Magnetization steps of spins 3/2 on a singly bridged pair of triangles

All 6 sites have spin s = 3/2. H = Σ J Sᵢ·Sⱼ over 7 bonds:
J = 1 on 1–2, 1–3, 2–3, 3–4, 4–5, 4–6, 5–6
Bound the lowest energy E(S) of each total spin. With M the total Sᶻ, which M are provably the ground state's in H − hM?

Bounds on E(S) are rounded outwards (lower ones down, upper ones up), and the largest ε is rounded up. Gaps, steps and percentages come from the printed numbers.

The polarized state has E(9) = 7×2.25 = 15.75. A magnon Σ uᵢS⁻ᵢ lowers this by ε if εuᵢ = Σⱼ J sⱼ(uᵢ − uⱼ). Here Σⱼ J sⱼ is 3 on {1,2,5,6} and 4.5 on {3,4}, which leads to ε(ε − 9/2)³(ε² − (15/2)ε + 9/2) = 0. The largest ε is the top root of ε² − (15/2)ε + 9/2, just under 6.8424. With each spin split into 2s spins 1/2, magnons are bosons whose hard cores and SᶻSᶻ repulsion (J > 0) only raise the energy, so E(9 − k) ≥ 15.75 − 6.8424k, and ε is the saturation field.

For S = 6, split H − 3.5M into solvable pieces, whose minima add up to a lower bound. S(A) sums the spins on the sites A, and a ⊗ b → c gives the sizes of two spins and of their sum. M′ is a piece's own M:
  S₃·S₄ is least at 3/2 ⊗ 3/2 → 0: −3.75
  0.5 S(1,2,3)² − 3.5M′ is least at spin 5/2: 0.5×8.75 − 3.5×(5/2) = −4.375; likewise S(4,5,6)²
The pieces' fields total 3.5 on every site. Subtract the squares' s(s+1) terms, 11.25. The sum is −3.75 − 2×4.375 − 11.25 = −23.75, so at M = S, E(S) ≥ −23.75 + 3.5S.

A moment bound minimizes ⟨H⟩ requiring only ⟨O†O⟩ ≥ 0 for spin polynomials O of a given degree (at degree 3, scalars and vectors on connected sites), and that S² acts as S(S+1) in the moments used. From degree 2 it also uses two facts about a sector's lowest state: ⟨[H, Sᵢ·Sⱼ×Sₖ]⟩ = 0, and ⟨[O, [H, O]]⟩ ≥ 0 for O = Σ c Sᵢ·Sⱼ. At S = 6 the sizes are 5 (<0.1 s), 33 (<0.1 s) and 83 (<0.1 s) moments. Certified bounds on E(S), with the pieces retuned for each S:
S | multiplets | magnons ≥ | pieces ≥ | degree 1 ≥ | degree 2 ≥ | degree 3 ≥ | trial ≤
8 | 5 | 8.907 | 8.250 | 3.983 | 8.870 | 8.907 | 8.908
7 | 15 | 2.065 | 1.750 | −0.816 | 3.086 | 3.172 | 3.175
6 | 35 | −4.778 | −2.750 | −4.501 | −1.585 | −1.424 | −1.416
5 | 64 | −11.620 | −6.250 | −7.501 | −5.071 | −4.879 | −4.816
4 | 96 | −18.462 | −8.750 | −10.001 | −7.765 | −7.609 | −7.534
3 | 120 | −25.305 | −11.250 | −12.001 | −9.895 | −9.769 | −9.749
2 | 120 | −32.147 | −12.750 | −13.501 | −11.495 | −11.395 | −11.351
1 | 90 | −38.990 | −14.250 | −14.501 | −12.554 | −12.490 | −12.424
0 | 34 | −45.832 | −14.250 | −15.001 | −13.068 | −13.040 | −12.991

Relative to the spectrum's width, about 15.75 + 12.991 = 28.741, the worst gaps to the trial energies are 114% for magnons (at S = 0), 6.4% for pieces (at S = 1), 17% for degree 1 (at S = 8), 0.89% for degree 2 (at S = 5) and 0.26% for degree 3 (at S = 4).

M = S is lowest wherever its trial energy − hS is below the lower bound − hS′ of every other spin S′. That proves these steps below saturation:
  M = 0 between h = 0 and −12.49 + 12.991 = 0.501
  M = 1 between h = −12.424 + 13.04 = 0.616 and −11.395 + 12.424 = 1.029
  M = 2 between h = −11.351 + 12.49 = 1.139 and −9.769 + 11.351 = 1.582
  M = 3 between h = −9.749 + 11.395 = 1.646 and −7.609 + 9.749 = 2.14
  M = 4 between h = −7.534 + 9.769 = 2.235 and −4.879 + 7.534 = 2.655
  M = 5 between h = −4.816 + 7.609 = 2.793 and −1.424 + 4.816 = 3.392
  M = 6 between h = −1.416 + 4.879 = 3.463 and 3.172 + 1.416 = 4.588
  M = 7 between h = 3.175 + 1.424 = 4.599 and 8.907 − 3.175 = 5.732
  M = 8 between h = 8.908 − 3.172 = 5.736 and 15.75 − 8.908 = 6.842
The widest of these, at 7/9 of the full M, spans 17% of the saturation field.